N-representability conditions beyond T1 and T2: 7 electrons in 6 orbitals of the radical [CH]=C=S with its C2–S bond stretched to 2.45 Å

The radical C₂HS (SMILES [CH]=C=S, with its heavy atoms numbered from the left), with its C2–S bond stretched from 1.63 to 2.45 Å. It lies along z. Bond lengths in Å: C1–C2 1.22. We keep 7 electrons in 6 localized ROHF/6-31G orbitals of the doublet, and freeze the other 22. Filled in the mean field: 1 = σ(C2–S), 2 = πy(C1–C2), 3 = px(S). Half filled: 4 = py(S). Empty: 5 = σ*(C2–S), 6 = πy*(C1–C2).

H = Σ h_pq E_pq + ½ Σ (pq|rs)(E_pq E_rs − δ_qr E_ps), where E_pq = a_p†a_q + b_p†b_q, and a and b annihilate up and down electrons. Our bounds are for this finite model, defined by these rounded integrals, with h_pq = h_qp, (pq|rs) = (qp|rs) = (rs|pq) and all others zero. All energies are in millihartree.
h11 = −2552, h22 = −2009, h33 = −2276, h44 = −2288, h55 = −2325, h66 = −1706, h15 = −29, h24 = −41, h26 = 273, h46 = −28
(11|11) = 475, (11|22) = 321, (11|33) = 315, (11|44) = 317, (11|55) = 439, (11|66) = 344, (22|22) = 470, (22|33) = 170, (22|44) = 173, (22|55) = 290, (22|66) = 481, (33|33) = 477, (33|44) = 428, (33|55) = 358, (33|66) = 174, (44|44) = 486, (44|55) = 361, (44|66) = 177, (55|55) = 445, (55|66) = 311, (66|66) = 514
(12|12) = 19, (13|13) = 12, (14|14) = 12, (15|15) = 147, (16|16) = 29, (24|24) = 4, (25|25) = 12, (26|26) = 141, (34|34) = 27, (35|35) = 18, (45|45) = 18, (46|46) = 2, (56|56) = 20
(11|15) = 76, (11|24) = 4, (11|26) = −99, (11|46) = 5, (22|15) = 110, (22|24) = −24, (22|26) = −3, (22|46) = −11, (33|15) = −91, (33|24) = 19, (33|26) = −31, (33|46) = 15, (44|15) = −92, (44|24) = 23, (44|26) = −31, (44|46) = 18, (55|15) = 28, (55|24) = 8, (55|26) = −86, (55|46) = 10, (66|15) = 126, (66|24) = −24, (66|26) = −3, (66|46) = −12
(12|14) = 4, (12|16) = −22, (12|25) = 14, (12|45) = −3, (12|56) = −18, (13|35) = −14, (14|16) = −3, (14|45) = −14, (14|56) = −2, (15|24) = −13, (15|26) = −49, (15|46) = −6, (16|25) = −16, (16|45) = 2, (16|56) = 23, (23|34) = 2, (24|26) = −7, (24|46) = 2, (25|56) = −14, (26|46) = −12, (34|36) = 1, (45|56) = 2

We want a narrow window on the energy E of the lowest doublet. What should we reach for if even the three-index conditions T1 and T2 aren't enough? The variational 2-RDM (two-electron reduced density matrix) lower bound, or bootstrap, is a semidefinite program. Its unknowns are the one- and two-body moments (expectation values), and it minimizes ⟨H⟩ under conditions that the true state meets. The moments that it finds, the minimizer, need not be those of any state. They can be taken real, and averaged over spin rotations and the changes of orbitals' signs that leave H unchanged. For an open shell, averaging over rotations makes the program smaller but the bound weaker. We start with the sum rules ⟨N⟩ = 7, ⟨E_pq N⟩ = 7⟨E_pq⟩ and ⟨S²⟩ = ¾, and with ⟨O†O⟩ ≥ 0 for every O that removes two electrons (the P condition), adds two (Q) or moves one (G). Once we have added the three-index conditions, we set a target for the gap. At each step we try several further conditions, and keep the cheapest that meets the target, or else the cheapest that gains at least three quarters as much as the best.

For orbital 1, say, n1 = E11, m1 = 2 − n1, q1 = n1 − 1, S1 is its spin, and z1, s1 and d1 project on zero, single and double occupation. A configuration lists the number of electrons in each orbital. The upper bound comes from a trial state, here the lowest doublet eigenvector, at −9658.427. Its main configurations, with their weights rounded down, are 222100 88.4%, 022120 5.4%, 202102 2.8%, 122110 1.4%, 112111 1.0%, 002122 0.22%. Numbers are computed in floating point unless they are called proved. Proved bounds are rounded outwards. Unproved energies and gains can be off by 1 in their last digit, as we round them so that they add up. Working uses the printed numbers, an expectation value given without working uses the unrounded moments, and a 0 may be a small number rounded.

P, Q and G give −9670.315, which leaves a gap of 11.888. We show a few of the moments, rounded, in units of 10⁻⁴. We mostly pick ones that differ a lot from the trial state's, or that a test below depends on.
moment | meaning | trial state | minimizer
m3 | holes in px(S) | 19 | 899
s4 | py(S) singly occupied | 9970 | 9126
z1 | σ(C2–S) empty | 572 | 642
m1n5 | holes in σ(C2–S) times electrons in σ*(C2–S) | 2543 | 3033
m1n6 | holes in σ(C2–S) times electrons in πy*(C1–C2) | 220 | 500
m2n6 | holes in πy(C1–C2) times electrons in πy*(C1–C2) | 1392 | 1694
E51 | an electron from σ(C2–S) to σ*(C2–S) | −383 | −133
Against the trial state, the minimizer changes the terms of H that move no electrons by +11.44. Among the others, it saves most on moving an electron from σ(C2–S) to σ*(C2–S) (−6.07), then two electrons from σ(C2–S) and πy(C1–C2) to σ*(C2–S) and πy*(C1–C2) (−4.22), then a pair from πy(C1–C2) to πy*(C1–C2) (−3.22).

Erdahl's T1 condition is ⟨O†O + OO†⟩ ≥ 0 for any sum O of products of three annihilators. The three-body terms cancel. T2 is like T1, but for products of a creator followed by two annihilators. The negative eigenvalues of the whole T1 matrix, over spin orbitals, add up to −2862 in those units, with most weight on products of the orbitals 126 (30%), 155 (10%), 145 (9%) and 156 (8%). Those of T2 add up to −14058, led by 1†15 (7%), 5†26 (7%), 5†15 (6%) and 4†15 (6%).

To find the numbered tests, we scan thousands of simple inequalities at the minimizer, and pick a few that it breaks, favouring short ones with a large estimated gain.

(1) An odd number of electrons in σ(C2–S), πy(C1–C2) and πy*(C1–C2) leaves a net spin. With Y = m1 + m2 − n6 − 1 and T = S1 + S2 − S6, Y + 2Tz is odd, so its square is at least 1, and averaging over rotations gives 3Y² + 4T² ≥ 3.
⟨Y²⟩ = ⟨1 − m1 − m2 + 3 n6 + 2 z1 + 2 z2 + 2 d6 + 2 m1m2 − 2 m1n6 − 2 m2n6⟩ = 10000 − 1539 − 1052 + 3(865) + 2(642) + 2(387) + 2(407) + 2(318) − 2(500) − 2(1694) = 9124
⟨T²⟩ = ⟨¾ s1 + ¾ s2 + ¾ s6 + 2 S1·S2 − 2 S1·S6 − 2 S2·S6⟩ = ¾(254) + ¾(278) + ¾(50) + 2(−137) − 2(26) − 2(−7) = 124.5
⟨3Y² + 4T² − 3⟩ = 3(9124) + 4(124.5) − 30000 = −2130, which is impossible. The trial state gives 177.

(2) X = n5 − m1, the electrons in σ(C2–S) and σ*(C2–S) less 2, takes integer values, so X² ≥ X.
⟨X⟩ = ⟨n5 − m1⟩ = 1777 − 1539 = 238
⟨X²⟩ = ⟨m1 + n5 + 2 z1 + 2 d5 − 2 m1n5⟩ = 1539 + 1777 + 2(642) + 2(755) − 2(3033) = 44
⟨½X(X − 1)⟩ = ½(44) − ½(238) = −97, which is impossible. The trial state gives 17.9.

T2′ extends T2 by letting each of its two squares add its own single annihilators, on any of the same orbitals, to O.
Adding all of T1, which costs 2695, leaves 4.324. Adding all of T2′ as well, which costs 30201, leaves 0.500.

Step 1. Together they give −9658.927, which leaves a gap of 0.500. We set a target of 0.02.
moment | meaning | trial state | minimizer
m3 | holes in px(S) | 19 | 69
q4 | excess electrons in py(S) | 19 | 66
S3·S4 | spin correlation of px(S) and py(S) | 0 | 6
S3·S5 | spin correlation of px(S) and σ*(C2–S) | 0 | 2
E51E62 | electrons from σ(C2–S) to σ*(C2–S) and from πy(C1–C2) to πy*(C1–C2) | 1023 | 1100
Against the trial state, the minimizer changes the terms of H that move no electrons by +0.76. Among the others, it saves most on moving two electrons from σ(C2–S) and πy(C1–C2) to σ*(C2–S) and πy*(C1–C2) (−0.61), then an electron from σ(C2–S) to σ*(C2–S) (−0.33).

(3) While px(S) holds one electron, the other orbitals have spin 0 or 1, to make ½ in all. Then S3·S = ½(S² + S3² − (S − S3)²) is ¾ or −¼. So S3·S ≤ ¾ s3.
⟨S3·S⟩ = ⟨¾ s3 + S1·S3 + S2·S3 + S3·S4 + S3·S5 + S3·S6⟩ = ¾(39) + 0 + 0 + 6 + 2 + 0 ≈ 37
⟨¾ s3 − S3·S⟩ = ¾(39) − 37 = −7.75, which is impossible. The trial state gives 0.

We can ask that a few orbitals have a positive reduced density matrix, with only the electron numbers and spins that the other orbitals can complete. Its higher moments are new unknowns, shared with any other condition on those orbitals. Three-positivity is ⟨O†O⟩ ≥ 0 for every O with terms of degree one and three, with the three-body moments as new unknowns.
A condition's cost is its number of Lagrange multipliers: one for an equation or inequality, and r(r + 1)/2 for each spin block with r rows, which makes 2034 for P, Q and G. Its least eigenvalue is that of its matrix at the current minimizer, in the moments' units, with a row for each distinct product of operators. Its gain is the rise in the bound when we add it and solve again. A density matrix has a row for each allowed state. Higher moments are chosen to make the least eigenvalue as large as possible, even where kept conditions share them.
To search for good orbitals for a type and size of condition, we find its least eigenvalue on up to 20 sets, and try those where it is lowest. Other candidates may just take the orbitals of a numbered test.
condition | cost | least eigenvalue | gain
(3) for every choice of orbitals | 6 | – | 0.004
density matrix of {3,4,5} | 104 | −0.37 | 0.033
density matrix of {1,2,5,6} | 846 | −0.16 | 0.150
density matrix of {1,3,4,5} | 846 | −0.15 | 0.056
density matrix of {3,4,5,6} | 846 | −0.15 | 0.033
density matrices of all triples | 2080 | −0.37 | 0.077
three-positivity on {1,2,5,6} | 5732 | −5.5 | 0.118
three-positivity on {1,2,3,5,6} | 21330 | −5.7 | 0.137
three-positivity on {1,2,4,5,6} | 21330 | −7.6 | 0.392
We keep three-positivity on {1,2,4,5,6}, and the gap falls to 0.108.

Step 2. The unit is now 10⁻⁵.
moment | meaning | trial state | minimizer
m3 | holes in px(S) | 189 | 547
q4 | excess electrons in py(S) | 193 | 526
s4 | py(S) singly occupied | 99705 | 99369
E51 | an electron from σ(C2–S) to σ*(C2–S) | −3829 | −3807
E53² | a pair from px(S) to σ*(C2–S) | −5742 | −6397

The Brillouin conditions are ⟨[H, E_pq]⟩ = 0, which holds in any eigenstate.
condition | cost | least eigenvalue | gain
Brillouin conditions | 15 | – | 0.000
density matrix of {3,4,5} | 104 | −3.4 | 0.035
density matrix of {1,2,5,6} | 846 | 0.04 | 0.018
density matrix of {1,3,4,5} | 846 | −1.4 | 0.044
density matrix of {2,3,4,5} | 846 | −1.3 | 0.037
density matrix of {3,4,5,6} | 846 | −1.3 | 0.036
three-positivity on {1,3,4,5} | 5732 | −27 | 0.039
three-positivity on {1,2,3,4,5} | 21330 | −27 | 0.044
three-positivity on {1,3,4,5,6} | 21330 | −27 | 0.043
We keep the density matrix of {3,4,5}, and the gap falls to 0.073.

Step 3.
moment | meaning | trial state | minimizer
m3 | holes in px(S) | 189 | 417
q4 | excess electrons in py(S) | 193 | 386
s4 | py(S) singly occupied | 99705 | 99510
E51 | an electron from σ(C2–S) to σ*(C2–S) | −3829 | −3828
E53² | a pair from px(S) to σ*(C2–S) | −5742 | −6058

condition | cost | least eigenvalue | gain
density matrix of {1,3,5} | 104 | −0.31 | 0.001
density matrix of {1,2,3,4} | 846 | −0.18 | 0.001
density matrix of {1,3,5,6} | 846 | −0.15 | 0.004
density matrix of {2,3,4,5} | 846 | −0.25 | 0.002
three-positivity on {2,3,4,5} | 5732 | −4.4 | 0.001
three-positivity on {1,2,3,4,5} | 21330 | −5.4 | 0.009
three-positivity on {2,3,4,5,6} | 21330 | −4.7 | 0.003
The last addition has cut the gain of the density matrix of {2,3,4,5} from 0.037 to 0.002. We keep three-positivity on {1,2,3,4,5}, and the gap falls to 0.064.

Step 4.
moment | meaning | trial state | minimizer
m3 | holes in px(S) | 189 | 407
q4 | excess electrons in py(S) | 193 | 379
s4 | py(S) singly occupied | 99705 | 99518
E51 | an electron from σ(C2–S) to σ*(C2–S) | −3829 | −3830
E62 | an electron from πy(C1–C2) to πy*(C1–C2) | −1190 | −1186
Against the trial state, the minimizer changes the terms of H that move no electrons by +0.164. Among the others, it saves most on moving an electron from σ(C2–S) to σ*(C2–S) (−0.075), then an electron from πy(C1–C2) to πy*(C1–C2) (−0.050), then a pair from px(S) to σ*(C2–S) (−0.047).

condition | cost | least eigenvalue | gain
density matrix of {1,3,5} | 104 | 0.27 | 0.001
density matrix of {1,2,4,6} | 846 | 0 | 0.007
density matrix of {1,3,5,6} | 846 | 0.01 | 0.001
density matrix of {2,4,5,6} | 846 | −0.01 | 0.013
three-positivity on {1,3,4,5} | 5732 | 0.42 | 0.000
three-positivity on {1,3,4,5,6} | 21330 | −0.02 | 0.002
three-positivity on {2,3,4,5,6} | 21330 | 0.35 | 0.002
We keep the density matrix of {2,4,5,6}, and the gap falls to 0.051.

We stop here, at our limit of four steps.

These four additions cost 43610, and fall short of the target. Leaving out each addition in turn would lose 0.335, 0.000, 0.010 and 0.013. With our additions but without T2′, the gap would be 0.070. For the member of the multiplet with Sz = S, which S₊ annihilates, instead of the average over rotations, P, Q, G, T1 and T2′ alone would leave 0.163.

For the conditions that we kept, the Lagrange multipliers write H as a constant plus terms with nonnegative expectation values (a sum-of-squares certificate, too long to print). Rounding them and the trial state, checking in exact arithmetic and rounding the result outwards proves −9658.478 ≤ E ≤ −9658.426.
Evaluating the certificate in the trial state shows where the remaining gap is, rounded so as to add up: 0.004 in Q, 0.019 in all of T2′, 0.021 in three-positivity on {1,2,4,5,6}, 0.006 in three-positivity on {1,2,3,4,5} and 0.001 in the density matrix of {2,4,5,6}. The other conditions have under 0.001 each.